Ground-state bootstrap of an anharmonic well in a magnetic field

A spinless particle of unit mass and charge moves in ℝ³, with ħ = 1, in a uniform field B = 2 along z. H = ½(p − A)² + V, with A = ½B(−y, x, 0) and
  V = −3(x² + y² + z²) + (x² + y² + z²)² + 0.5(x²y² + x²z² + y²z²) + 0.5x.
Bound the ground energy E₀ on both sides.

Bounds, including those on V and trial energies, are rounded outwards (lower ones down, upper ones up). Widths, growth factors and percentages come from the printed numbers, and keep two significant digits.

Expanded,
  H = 0.5p_x² + 0.5p_y² + 0.5p_z² − xp_y + yp_x + x⁴ + 2.5x²y² + 2.5x²z² + y⁴ + 2.5y²z² + z⁴ − 2.5x² − 2.5y² − 3z² + 0.5x.
Means are averaged over the symmetries z → −z; y → −y with complex conjugation. The equations of motion are
  i[H, x] = p_x + y
  i[H, y] = p_y − x
  i[H, z] = p_z
  i[H, p_x] = p_y − 4x³ − 5xy² − 5xz² + 5x − 0.5
  i[H, p_y] = −p_x − 5x²y − 4y³ − 5yz² + 5y
  i[H, p_z] = −5x²z − 5y²z − 4z³ + 6z
and stationarity gives
  O = y: ⟨p_y⟩ − ⟨x⟩ = 0
  O = p_x: ⟨p_y⟩ − 4⟨x³⟩ − 5⟨xy²⟩ − 5⟨xz²⟩ + 5⟨x⟩ − 0.5 = 0
  O = xy: ⟨xp_y⟩ + ⟨yp_x⟩ − ⟨x²⟩ + ⟨y²⟩ = 0
  O = xp_x: ⟨p_x²⟩ + ⟨xp_y⟩ + ⟨yp_x⟩ − 4⟨x⁴⟩ − 5⟨x²y²⟩ − 5⟨x²z²⟩ + 5⟨x²⟩ − 0.5⟨x⟩ = 0
  O = yp_y: ⟨p_y²⟩ − ⟨xp_y⟩ − ⟨yp_x⟩ − 5⟨x²y²⟩ − 4⟨y⁴⟩ − 5⟨y²z²⟩ + 5⟨y²⟩ = 0
No operator lowers the ground energy, so ⟨O†[H, O]⟩ ≥ 0:
  O = x − iy: −⟨xp_y⟩ + ⟨yp_x⟩ + ⟨x²⟩ + ⟨y²⟩ + 1 ≥ 0
  O = p_x + ip_y: −⟨p_x²⟩ − ⟨p_y²⟩ + 4⟨x³p_y⟩ − 5⟨x²yp_x⟩ + 5⟨xy²p_y⟩ + 5⟨xz²p_y⟩ − 4⟨y³p_x⟩ − 5⟨yz²p_x⟩ − 5⟨xp_y⟩ + 5⟨yp_x⟩ + 0.5⟨p_y⟩ + 8.5⟨x²⟩ + 8.5⟨y²⟩ + 5⟨z²⟩ − 5 ≥ 0
  O = p_x − ip_y: ⟨p_x²⟩ + ⟨p_y²⟩ − 4⟨x³p_y⟩ + 5⟨x²yp_x⟩ − 5⟨xy²p_y⟩ − 5⟨xz²p_y⟩ + 4⟨y³p_x⟩ + 5⟨yz²p_x⟩ + 5⟨xp_y⟩ − 5⟨yp_x⟩ − 0.5⟨p_y⟩ + 8.5⟨x²⟩ + 8.5⟨y²⟩ + 5⟨z²⟩ − 5 ≥ 0
  O = p_x − ix: −⟨p_x²⟩ + ⟨xp_y⟩ − ⟨yp_x⟩ − 4⟨x⁴⟩ − 5⟨x²y²⟩ − 5⟨x²z²⟩ + 11⟨x²⟩ + 2.5⟨y²⟩ + 2.5⟨z²⟩ − 0.5⟨x⟩ − 2 ≥ 0
  O = p_z − iz: −⟨p_z²⟩ − 5⟨x²z²⟩ − 5⟨y²z²⟩ − 4⟨z⁴⟩ + 2.5⟨x²⟩ + 2.5⟨y²⟩ + 12⟨z²⟩ − 2.5 ≥ 0
Products of x and p are Weyl-ordered.

The lowest Landau level and V ≥ −2.873, which a sum of squares proves, give E₀ ≥ −1.873.

By themselves, squares O†O with O above weight 2 add nothing, since their leading terms can't cancel. They count in the rows that impose both ⟨O†O⟩ ≥ 0 and ⟨O†[H, O]⟩ ≥ 0. The weights are 1 for x, y and z and 2 for each momentum. The table has the least and greatest ⟨H⟩ that the constraints allow, for all O up to a weight, from exactly checked semidefinite duals. The width between them is relative to E₀ − min V ≈ 2.82.

constraints | free moments | lower | upper | width | seconds
squares only | 24 | −1.09 | none | — | 0.02
both, weight 2 | 23 | −1.09 | 0.72 | 0.64 | 0.04
both, weight 3 | 63 | −0.088 | 0.37 | 0.16 | 0.3
both, weight 4 | 131 | −0.05004 | −0.035 | 0.0053 | 4
both, weight 5 | 261 | −0.0494783 | −0.049396 | 2.9×10⁻⁵ | 51

A trial state with 24 oscillator states a mode gives E₀ ≤ −0.0494736. With constraints left out at weight 4, each bound's distance from the opposite end of the best interval, [−0.0494783, −0.0494736], grows by the factor in brackets:

restriction | lower | upper
momenta appear in no product | −0.25 (×350) | 0.63 (×47)
no product of two momenta | −0.0525 (×5.3) | −0.006 (×3.0)
no O above weight 2 mixes variables | −0.37 (×570) | 0.63 (×47)
⟨O†[H, O]⟩ ≥ 0 only to weight 3, stationarity kept | −0.085 (×63) | 0.37 (×29)
⟨O†O⟩ only to weight 3 | −0.067 (×31) | 0.13 (×12)

With ⟨H⟩ at most the trial state's energy, the constraints bound other means, beside uncertified values.

mean of | certified at weight 4 | an optimum with squares only
L = xp_y − yp_x | [0.222, 0.234] | 0.012
x² + y² | [0.8495, 0.8558] | 0.84
x | [−0.4655, −0.4577] | −0.10
x² − y² | [0.1554, 0.1639] | −0.023
(x² + y²)² | [1.190, 1.205] | 1.35

The trial states (x + iy)ᵐ exp(−(x² + y²)/4v − z²/1.4) have energies
  m = 0: 0.25/v − 911/2800 − 3.25v + 8.5v² ≤ 0.286 at v = 0.33
  m = 1: 0.5/v − 3711/2800 − 6.5v + 25.5v² ≤ 0.631 at v = 0.27
At B = 0, weight 4 and a trial state put the ground energy in [−0.39868, −0.39803], so the diamagnetic shift is in [0.348551, 0.349207]. Keeping the zero-field state adds B²⟨x² + y²⟩/8 ≈ 0.451, which is 29% above the shift's upper bound. In other fields, at weight 4:

B | E₀ | ⟨xp_y − yp_x⟩
1 | [−0.305, −0.276] | [0.069, 0.094]
3 | [0.2969, 0.3053] | [0.550, 0.576]
4 | [0.6849, 0.6934] | [1.017, 1.041]